An electron in a layer with a magnetic field: Temple and Lehmann bounds

In effective atomic units, H = −½ d²/dz² + 18(z − 0.5)² acts in the 1D continuum region 0 < z < 1, with ψ = 0 on both walls. A magnetic field B = 6 lies in the plane of the walls, and the momentum along them centres its parabola at z = 0.5. Enclose E, the lowest level.

Bounds, including intermediate ones, are rounded outwards (lower ones down, upper ones up). Gaps and percentages come from the printed numbers.

If E < ρ ≤ E₂, the second level, then (H − E)(H − ρ) ≥ 0. That gives Temple's E ≥ ⟨H⟩ − variance/(ρ − ⟨H⟩) whenever ⟨H⟩ < ρ. Since 4.5 − 18z + 18z² ≥ 0, and the second level without it is at least 19.73, E₂ ≥ 19.73. Rounding down, take ρ = 19.

Put z = x and write ψ = f(x). On 0 < x < 1,
  Hf = [−f″ + (9 − 36x + 36x²)f]/2.
The measure is dx, and f needs f(0) = 0 and f(1) = 0. The first three basis functions are
  f₁ = x − x²,  Hf₁ = 1 + (9/2)x − (45/2)x² + 36x³ − 18x⁴
  f₂ = x² − x³,  Hf₂ = −1 + 3x + (9/2)x² − (45/2)x³ + 36x⁴ − 18x⁵
  f₃ = x³ − x⁴,  Hf₃ = −3x + 6x² + (9/2)x³ − (45/2)x⁴ + 36x⁵ − 18x⁶
i, j | ⟨fᵢ, fⱼ⟩ | ⟨fᵢ, Hfⱼ⟩ | ⟨Hfᵢ, Hfⱼ⟩
1, 1 | 1/30 | 79/420 | 373/280
1, 2 | 1/60 | 79/840 | 373/560
2, 2 | 1/105 | 31/420 | 911/770
1, 3 | 1/105 | 2/35 | 1019/1540
2, 3 | 1/168 | 31/560 | 14549/12320
3, 3 | 1/252 | 29/616 | 110463/80080

Alone, f₁ has ⟨H⟩ = 79/14 ≈ 5.6429 and variance 8.1224. Subtracting 8.1224/13.357 ≈ 0.6081 gives E ≥ 5.034.
The 2×2 secular equation 28ε² − 788ε + 3555 = 0 has roots 5.6429 and 22.500 (rounded up), so E ≤ 5.6429. Lehmann's vector, which maximizes the Temple bound, is near
  f = f₁ = x − x²,
  Hf = 1 + (9/2)x − (45/2)x² + 36x³ − 18x⁴,
with ⟨H⟩ = 79/14 ≈ 5.6429 and variance 8.1224. Subtracting 8.1224/13.357 ≈ 0.6081 gives E ≥ 5.034.
The 3×3 secular equation 88ε³ − 7124ε² + 141426ε − 577935 = 0 has roots 5.5135, 22.500 and 52.942 (rounded up), so E ≤ 5.5135. Lehmann's vector is near
  f = 3f₁ + 4f₂ − 4f₃ = 3x + x² − 8x³ + 4x⁴,
  Hf = −1 + (75/2)x − (147/2)x² + 180x⁴ − 216x⁵ + 72x⁶,
with ⟨H⟩ = 37995/6886 ≈ 5.5177 and variance 0.3609. Subtracting 0.3609/13.48 ≈ 0.0268 gives E ≥ 5.4909.

More polynomials close the gap, which is given relative to Δ = E₂ − E ≈ 15.5:
functions | Ritz upper | Temple with Ritz's vector | Lehmann lower | gap/Δ | seconds
1 | 5.65 | 5.03 | 5.03 | 0.040 | 0.002
2 | 5.65 | 5.03 | 5.03 | 0.040 | 0.002
3 | 5.514 | 5.466 | 5.490 | 0.0015 | 0.003
4 | 5.514 | 5.466 | 5.490 | 0.0015 | 0.005
6 | 5.51120 | 5.51078 | 5.51102 | 1.2e-5 | 0.007
8 | 5.5111919 | 5.5111890 | 5.5111908 | 7.1e-8 | 0.01

The lower bound that each floor gives, with three functions (the last is min Hψ/ψ for a polynomial with one node):
floor | ρ | Lehmann
potential's minimum | 19.73 | 5.4923
local energy | 20.9 | 5.4943
At ρ = 19, raising the lower bound from 5.490 to 5.5111908 closes 88% of the 3-function gap.

Local-energy bounds on the same level as the outer wall moves:
outer wall's z | lower | upper
0.7 | 10.747 | 10.748
0.9 | 6.603 | 6.604
1 | 5.511 | 5.512
1.3 | 4.120 | 4.121